Ground-state bootstrap of coupled anharmonic modes

On the whole of ℝ², with ħ = 1, H = ½(p_x² + p_y²) + V and
  V = −x² + 0.25x⁴ + 0.25y⁴ + x²y² − 0.5xy + 0.5xy².
Bound the ground energy E₀ on both sides.

Bounds, including derived ones, are rounded outwards (lower ones down, upper ones up). Widths and growth factors come from the printed numbers, and keep two significant digits.

The partial derivatives of V are
  V_x = x³ + 2xy² + 0.5y² − 2x − 0.5y
  V_y = 2x²y + y³ + xy − 0.5x
Stationarity, ⟨[H, O]⟩ = 0, gives
  O = xp_x: ⟨p_x²⟩ = ⟨x⁴⟩ + 2⟨x²y²⟩ + 0.5⟨xy²⟩ − 2⟨x²⟩ − 0.5⟨xy⟩
  O = yp_y: ⟨p_y²⟩ = 2⟨x²y²⟩ + ⟨y⁴⟩ + ⟨xy²⟩ − 0.5⟨xy⟩
  O = p_x: ⟨x³⟩ + 2⟨xy²⟩ + 0.5⟨y²⟩ − 2⟨x⟩ − 0.5⟨y⟩ = 0
  O = p_y: 2⟨x²y⟩ + ⟨y³⟩ + ⟨xy⟩ − 0.5⟨x⟩ = 0
So E₀ = ⟨ε⟩, with ε = 0.75x⁴ + 3x²y² + 0.75y⁴ + 1.25xy² − 2x² − xy.

Every state has ⟨O†O⟩ ≥ 0, and the ground state also has ⟨O†[H, O]⟩ ≥ 0, as O cannot lower its energy. For O = ∂_x + W, with a polynomial W, these are ⟨P⟩ ≥ 0 and ⟨N⟩ ≥ 0, where
  P = xV_x + W² − W_x, N = ½V_xx − 2WV_x + 0.5|∇W|², and likewise in the other variables.

From below:
  O = ∂_x + 0.4 + 0.3x − 0.2y − 0.2x² − 0.2y²: P₁ = 1.04x⁴ + 2.08x²y² + 0.04y⁴ − 0.12x³ + 0.08x²y + 0.38xy² + 0.08y³ − 2.07x² − 0.62xy − 0.12y² + 0.64x − 0.16y − 0.14
  O = ∂_y + 0.1 − 0.2x + 1.4y + 0.3xy − 0.1y²: P₂ = 2.09x²y² − 0.06xy³ + 1.01y⁴ − 0.12x²y + 1.88xy² − 0.28y³ + 0.04x² − xy + 1.94y² − 0.34x + 0.48y − 1.39
  ε − 0.5P₁ − 0.5P₂ = 0.23x⁴ + 0.915x²y² + 0.03xy³ + 0.225y⁴ + 0.06x³ + 0.02x²y + 0.12xy² + 0.1y³ − 0.985x² − 0.19xy − 0.91y² − 0.15x − 0.16y + 0.765
This equals −0.39 + vᵀGv, where the positive pivots of G's Gaussian elimination show that it is a sum of squares:
  v = (y², xy, x², y, x, 1), G = [0.225, 0.015, 0.21, 0.05, 0.032, −0.48; 0.015, 0.495, 0, 0.028, −0.022, −0.09; 0.21, 0, 0.23, 0.032, 0.03, −0.5; 0.05, 0.028, 0.032, 0.05, −0.005, −0.08; 0.032, −0.022, 0.03, −0.005, 0.015, −0.075; −0.48, −0.09, −0.5, −0.08, −0.075, 1.155], pivots ≈ 0.23, 0.49, 0.034, 0.032, 0.0054, 0.025
Hence E₀ ≥ −0.39.

From above:
  O = ∂_x + 1.5x − 0.1y: N₃ = −3x⁴ + 0.2x³y − 6x²y² + 0.4xy³ − 1.5xy² + 0.1y³ + 7.5x² + 1.1xy + 0.9y² + 0.13
  O = ∂_y − 0.1x + 2.2y: N₄ = 0.4x³y − 8.8x²y² + 0.2xy³ − 4.4y⁴ + 0.2x²y − 4.4xy² + 0.9x² + 2.2xy + 1.5y² + 0.5x + 2.425
  −ε − 0.26N₃ − 0.22N₄ + 0.04V_x + 0.04V_y = 0.03x⁴ − 0.14x³y + 0.496x²y² − 0.148xy³ + 0.218y⁴ + 0.04x³ + 0.036x²y + 0.188xy² + 0.014y³ − 0.148x² + 0.27xy − 0.544y² − 0.21x − 0.02y − 0.5673
This equals −0.95 + vᵀGv:
  v = (y², xy, x², y, x, 1), G = [0.218, −0.074, 0.069, 0.007, 0.084, −0.28; −0.074, 0.358, −0.07, 0.01, 0.017, 0.13; 0.069, −0.07, 0.03, 0.001, 0.02, −0.095; 0.007, 0.01, 0.001, 0.016, 0.005, −0.01; 0.084, 0.017, 0.02, 0.005, 0.042, −0.105; −0.28, 0.13, −0.095, −0.01, −0.105, 0.3827], pivots ≈ 0.22, 0.33, 0.0016, 0.015, 0.0034, 0.017
Hence E₀ ≤ 0.95.

Give weight 1 to x and y and weight 2 to each momentum. Both conditions, for all O up to a total weight, and stationarity, for products of two such O, form a semidefinite program in the moments. Its least and greatest ⟨H⟩ bound E₀, and its duals are checked exactly. The width between the bounds is relative to the zero-point energy, E₀ − min V ≈ 1.49.

constraints | free moments | lower | upper | width | seconds
⟨V⟩ with position moments only | 14 | −1.0955 | none | — | 0.02
weight 2, without ⟨O†[H, O]⟩ ≥ 0 | 11 | −0.28 | none | — | 0.02
weight 2 (8 operators) | 17 | −0.28 | 0.87 | 0.77 | 0.04
weight 3 (16 operators) | 35 | 0.365 | 0.62 | 0.17 | 0.1
weight 4 (30 operators) | 52 | 0.39054 | 0.422 | 0.021 | 0.4
weight 5 (50 operators) | 85 | 0.3909242 | 0.39108 | 1.0×10⁻⁴ | 2
weight 6 (80 operators) | 115 | 0.39092784 | 0.39092833 | 3.3×10⁻⁷ | 11
weight 7 (120 operators) | 167 | 0.39092789 | 0.39092790 | 6.7×10⁻⁹ | 56

Trial states give E₀ ≤ 0.436 (Hartree product) and E₀ ≤ 0.39092790 (44 oscillator states a variable). The bootstrap's upper bound passes the first at weight 4.

With constraints left out at weight 5, each bound's distance from the opposite end of the best interval, [0.39092789, 0.39092790], grows by the factor in brackets:

restriction | lower | upper
momenta appear in no product | 0.366 (×6700) | 0.70 (×2000)
no O above weight 2 mixes variables | 0.371 (×5400) | 0.55 (×1000)
⟨O†[H, O]⟩ ≥ 0 only to weight 4, stationarity kept | 0.39054 (×100) | 0.422 (×200)
⟨O†O⟩ only to weight 4 | 0.390887 (×11) | 0.3959 (×33)
no O of weight 5 acts on x | 0.39061 (×86) | 0.418 (×180)

The same constraints bound other means. The further columns are uncertified.

mean of | certified at weight 5 | a loose optimum at weight 2, without ⟨O†[H, O]⟩ ≥ 0 | Hartree product state
x | [−0.42709, −0.42655] | −0.043 | −0.52
y | [−0.10256, −0.10243] | −0.045 | −0.12
x² | [0.93137, 0.93162] | 1.74 | 0.91
y² | [0.36749, 0.36753] | 0.38 | 0.35
xy | [0.12609, 0.12616] | 0.22 | 0.060
x⁴ | [1.87323, 1.87391] | 3.66 | 1.80
p_x² | [0.45916, 0.45946] | 0.15 | 0.48

The covariance of x and y is in [0.08228, 0.08247], so they are correlated. The variance of y is at least 0.356, so the dipole sum rule makes its polarizability at least 4 × 0.356² ≥ 0.506. The harmonic approximation min V + ½Σω, with min V ≈ −1.095 and ω ≈ 1.56, 2.10, gives 0.735, which is provably too high.